Testing the textbook uncertainty estimate for a Coulomb potential with a 1/r³ core in three dimensions

(a) A particle in three dimensions has H = −∇² + V with V = 1/(4r³) − 4/r (ħ²/2m = 1). E₀ is its lowest energy. The kinetic energy here is at least (9/4)/⟨r²⟩. Let C be the minimum over s > 0 of F = 9/(4s²) + V(s). Prove or refute the claim E₀ ≥ C.
(b) As in (a), with V = 1/(4r³) − 8/r.
(c) As in (a), with V = 1/(4r³) − 12/r.

Bounds, including those on C, are rounded outwards (lower ones down, upper ones up). Gaps and percentages come from the rounded numbers as printed.

(a) The ground state has no node, so work among radial states. Here ∇²ψ = ψ″ + 2ψ′/r, with weight r².

Jensen's inequality would settle it if V were convex in r², but −4/r is concave in it. Here F = −4/s + 9/(4s²) + 1/(4s³), and
  s³(F + 41/25) = 41s³/25 − 4s² + 9s/4 + 1/4 = (s − 5/4)²(41s/25 + 3/80) + (1/16)(s − 7/4)² ≥ 0
while F(4/3) = −3 + 81/64 + 27/256 = −417/256 < −1.62. So C is at most that, and at least −41/25 = −1.64.

Take ψ = φ = r e^(−5r/3), so that ψ′/φ = 1/r − 5/3. Averaging over the normalized φ², ⟨rⁿ⁺¹⟩/⟨rⁿ⟩ = 3(n + 5)/10, so ⟨1/r³⟩ = 125/81, ⟨1/r²⟩ = 25/27 and ⟨1/r⟩ = 5/6. Then
  kinetic = ⟨25/9 − 10/(3r) + 1/r²⟩ = 25/9 − 25/9 + 25/27 = 25/27
  potential = ⟨−4/r + 1/(4r³)⟩ = −10/3 + 125/324 = −955/324
and E₀ ≤ 25/27 − 955/324 = −655/324 < −2.02. That is less than C, so the claim is false.

A valid lower bound. For real W(r), integrating ‖ψ′ + Wψ‖² by parts gives H = A†A + U, with A = d/dr + W and U = V + div W − W², where div W = W′ + 2W/r (it is enough to treat ψ that vanish near r = 0). As A†A ≥ 0, E₀ ≥ inf U, and a number lies under U if the difference can be written with no negative term. With W = b + a/r, U = −b² + (−2ab + 2b − 4)/r + (a − a²)/r² + 1/(4r³), and inf U is largest near a = −0.504 and b = 1.52. For W = 3/2 − 1/(2r),
  div W = 3/r − 1/(2r²) and W² = 9/4 − 3/(2r) + 1/(4r²)
  U = −9/4 + 1/(2r) − 3/(4r²) + 1/(4r³)
  r³(U + 19/8) = r³/8 + r²/2 − 3r/4 + 1/4 = (1/8)r(r − 1/2)² + (5/8)(r − 5/8)² + 3/512 ≥ 0
so E₀ ≥ −19/8 > −2.38.

So −2.38 ≤ E₀ ≤ −2.02, a gap of 18% of the binding energy. Numerically (uncertified) E₀ ≈ −2.053. On the same scale the lower bound misses it by 16%, and the upper by 1.6%. C ≈ −1.633 lies above the numerical E₀ by 20% of that scale.

(b) Jensen's inequality would settle it if V were convex in r², but −8/r is concave in it. Here F = −8/s + 9/(4s²) + 1/(4s³), and
  s³(F + 37/6) = 37s³/6 − 8s² + 9s/4 + 1/4 = (37/6)s(s − 7/10)² + (19/30)(s − 5/8)² + s/50 + 1/384 ≥ 0
while F(2/3) = −12 + 81/16 + 27/32 = −195/32 < −6.09. So C is at most that, and at least −37/6 > −6.17.

Take ψ = φ = r e^(−3r), so that ψ′/φ = 1/r − 3. Averaging over the normalized φ², ⟨rⁿ⁺¹⟩/⟨rⁿ⟩ = (n + 5)/6, so ⟨1/r³⟩ = 9, ⟨1/r²⟩ = 3 and ⟨1/r⟩ = 3/2. Then
  kinetic = ⟨9 − 6/r + 1/r²⟩ = 9 − 9 + 3 = 3
  potential = ⟨−8/r + 1/(4r³)⟩ = −12 + 9/4 = −39/4
and E₀ ≤ 3 − 39/4 = −27/4 = −6.75. That is less than C, so the claim is false.

A valid lower bound. With W = b + a/r, U = −b² + (−2ab + 2b − 8)/r + (a − a²)/r² + 1/(4r³), and inf U is largest near a = −0.689 and b = 2.77. For W = 11/4 − 3/(4r),
  div W = 11/(2r) − 3/(4r²) and W² = 121/16 − 33/(8r) + 9/(16r²)
  U = −121/16 + 13/(8r) − 21/(16r²) + 1/(4r³)
  r³(U + 47/6) = 13r³/48 + 13r²/8 − 21r/16 + 1/4 = (r − 1/3)²(13r/48 + 35/144) + (25/16)(r − 17/45)² ≥ 0
so E₀ ≥ −47/6 > −7.84.

So −7.84 ≤ E₀ ≤ −6.75, a gap of 16% of the binding energy. Numerically (uncertified) E₀ ≈ −6.847. On the same scale the lower bound misses it by 15%, and the upper by 1.4%. C ≈ −6.108 lies above the numerical E₀ by 11% of that scale.

(c) Jensen's inequality would settle it if V were convex in r², but −12/r is concave in it. Here F = −12/s + 9/(4s²) + 1/(4s³), and
  s³(F + 13) = 13s³ − 12s² + 9s/4 + 1/4 = (s − 1/2)²(13s + 1) ≥ 0
while F(1/2) = −24 + 9 + 2 = −13. So C is exactly that.

Take ψ = φ = r^(3/2) e^(−5r), so that ψ′/φ = 3/(2r) − 5. Averaging over the normalized φ², ⟨rⁿ⁺¹⟩/⟨rⁿ⟩ = (n + 6)/10, so ⟨1/r³⟩ = 50/3, ⟨1/r²⟩ = 5 and ⟨1/r⟩ = 2. Then
  kinetic = ⟨25 − 15/r + 9/(4r²)⟩ = 25 − 30 + 45/4 = 25/4
  potential = ⟨−12/r + 1/(4r³)⟩ = −24 + 25/6 = −119/6
and E₀ ≤ 25/4 − 119/6 = −163/12 < −13.58. That is less than C, so the claim is false.

A valid lower bound. With W = b + a/r, U = −b² + (−2ab + 2b − 12)/r + (a − a²)/r² + 1/(4r³), and inf U is largest near a = −0.817 and b = 3.91. For W = 23/6 − 5/(6r),
  div W = 23/(3r) − 5/(6r²) and W² = 529/36 − 115/(18r) + 25/(36r²)
  U = −529/36 + 37/(18r) − 55/(36r²) + 1/(4r³)
  r³(U + 78/5) = 163r³/180 + 37r²/18 − 55r/36 + 1/4 = (r − 1/3)²(163r/180 + 383/540) + (39/20)(r − 8/27)² ≥ 0
so E₀ ≥ −78/5 = −15.6.

So −15.60 ≤ E₀ ≤ −13.58, a gap of 15% of the binding energy. Numerically (uncertified) E₀ ≈ −13.707. On the same scale the lower bound misses it by 14%, and the upper by 0.93%. C = −13 lies above the numerical E₀ by 5.2% of that scale.